A particle in a polyiamond of 29 triangles

·· ▼A ▲B ▼C ▲D ▼E ▲F ·· ··
·· ·· ▼G ▲H ▼I ▲J ▼K ·· ··
·· ▼L ▲M ▼N ▲O ▼P ▲Q ▼R ··
▼S ▲T ▼U ▲V ▼W ▲X ▼Y ▲Z ▼a
·· ·· ·· ·· ·· ▼b ▲c ·· ··

These equilateral triangles of side 1 are joined along their common edges. Bound the lowest eigenvalue λ₁ of the continuum −∇² with hard walls. How fast do the bounds converge?

Bounds are rounded outwards (lower ones down, upper ones up), and the tabulated levels μ are rounded down. Gaps and errors come from the printed numbers.

The area is 29√3/4, so Faber–Krahn gives λ₁ ≥ 1.446. Along the three lattice directions, chord lengths ℓ are at most (5, 5, 4) in W; (5, 4, 4) in N and O; (4, 4, 4) in P. Each chord costs at least π²/ℓ², |∇ψ|² is 2/3 of the three squared derivatives' sum, and no triangle, listed or not, has a smaller Σ1/ℓ² than the first, so λ₁ ≥ (2π²/3)(1/25 + 1/25 + 1/16) ≥ 0.9376.

Crouzeix–Raviart functions are linear on each triangle and match only at edge midpoints. Their lowest level μ obeys μu = 16u − 4s, where s sums u over the other edges of an edge's two triangles. By Collatz–Wielandt, the largest s/u for any positive u on the 33 inner edges bounds μ from below:

edge | u | s | s/u ≤
AB | 11 | 16 + 20 = 36 | 3.273
BC | 16 | 11 + 20 + 25 = 56 | 3.500
BG | 20 | 11 + 16 + 42 = 69 | 3.450
CD | 25 | 16 + 24 + 49 = 89 | 3.560
DE | 24 | 25 + 49 + 11 = 85 | 3.542
DI | 49 | 25 + 24 + 62 + 62 = 173 | 3.531
EF | 11 | 24 + 15 = 39 | 3.546
FK | 15 | 11 + 41 = 52 | 3.467
GH | 42 | 20 + 62 + 68 = 150 | 3.572
HI | 62 | 49 + 42 + 68 + 62 = 221 | 3.565
HN | 68 | 42 + 62 + 60 + 78 = 242 | 3.559
IJ | 62 | 49 + 62 + 41 + 69 = 221 | 3.565
JK | 41 | 15 + 62 + 69 = 146 | 3.561
JP | 69 | 62 + 41 + 79 + 64 = 246 | 3.566
LM | 28 | 60 + 39 = 99 | 3.536
MN | 60 | 68 + 28 + 39 + 78 = 213 | 3.550
MU | 39 | 28 + 60 + 21 + 29 = 138 | 3.539
NO | 78 | 68 + 60 + 79 + 71 = 278 | 3.565
OP | 79 | 69 + 78 + 71 + 64 = 282 | 3.570
OW | 71 | 78 + 79 + 43 + 53 = 253 | 3.564
PQ | 64 | 69 + 79 + 32 + 48 = 228 | 3.563
QR | 32 | 64 + 48 = 112 | 3.500
QY | 48 | 64 + 32 + 45 + 29 = 170 | 3.542
ST | 6 | 21 | 3.500
TU | 21 | 39 + 6 + 29 = 74 | 3.524
UV | 29 | 39 + 21 + 43 = 103 | 3.552
VW | 43 | 71 + 29 + 53 = 153 | 3.559
WX | 53 | 71 + 43 + 45 + 30 = 189 | 3.567
XY | 45 | 48 + 53 + 30 + 29 = 160 | 3.556
Xb | 30 | 53 + 45 + 9 = 107 | 3.567
YZ | 29 | 48 + 45 + 9 = 102 | 3.518
Za | 9 | 29 | 3.223
bc | 9 | 30 | 3.334

So μ ≥ 16 − 4×25/7 = 12/7, from GH. Liu's bound 1/λ₁ ≤ 1/μ + (0.1893h)² allows for what such functions miss on triangles of side h. With h = 1 it gives λ₁ ≥ 1.615. From above, take a continuous piecewise linear ψ with these values on the lattice with h = 1/2, where dots lie on the wall:

     ·   ·   ·   ·   ·   ·   ·
       ·   2   5   7   7   5   ·
         ·   6  12  14  11   5   ·
           ·  10  17  17   9   ·
     ·   ·   ·  15  20  15   ·   ·   ·
       ·   4  12  19  19  12   4   ·
 ·   ·   ·   8  14  17  14   8   ·   ·   ·
   ·   1   3   7   9  10   8   3   1   ·
     ·   ·   ·   ·   ·   4   ·   ·   ·
                       ·   1   ·
                         ·   ·   ·

With Σψ² = 4465 and Σψψ′ = 11395 over neighbouring pairs, λ₁ ≤ 32(13395 − 11395)/(13395 + 11395) ≤ 2.582. On finer meshes, the same two methods give:

h | edges | μ | lower | upper | gap/upper | time
1/2 | 153 | 2.07134 | 2.0336 | 2.5721 | 21% | 20 ms
1/4 | 654 | 2.19454 | 2.1838 | 2.3869 | 8.5% | 40 ms
1/8 | 2700 | 2.24545 | 2.24263 | 2.32305 | 3.5% | 80 ms
1/16 | 10968 | 2.26669 | 2.26597 | 2.29890 | 1.4% | 0.9 s (also bounding λ₂ to λ₅)

Given λ₂ ≥ 4.25 from the last mesh, Lehmann–Goerisch with 2885 quartic functions narrows this to 2.28223 ≤ λ₁ ≤ 2.28240.

Against λ₁ ≈ 2.28232, halving h divides the lower bound's error by 2.52, 2.48 and 2.43 in turn, and the upper bound's by 2.77, 2.57 and 2.46. The widest corners are 300°, where ψ grows as r^(3/5), so the factor should tend to 2^(6/5) = 2.30 rather than 4.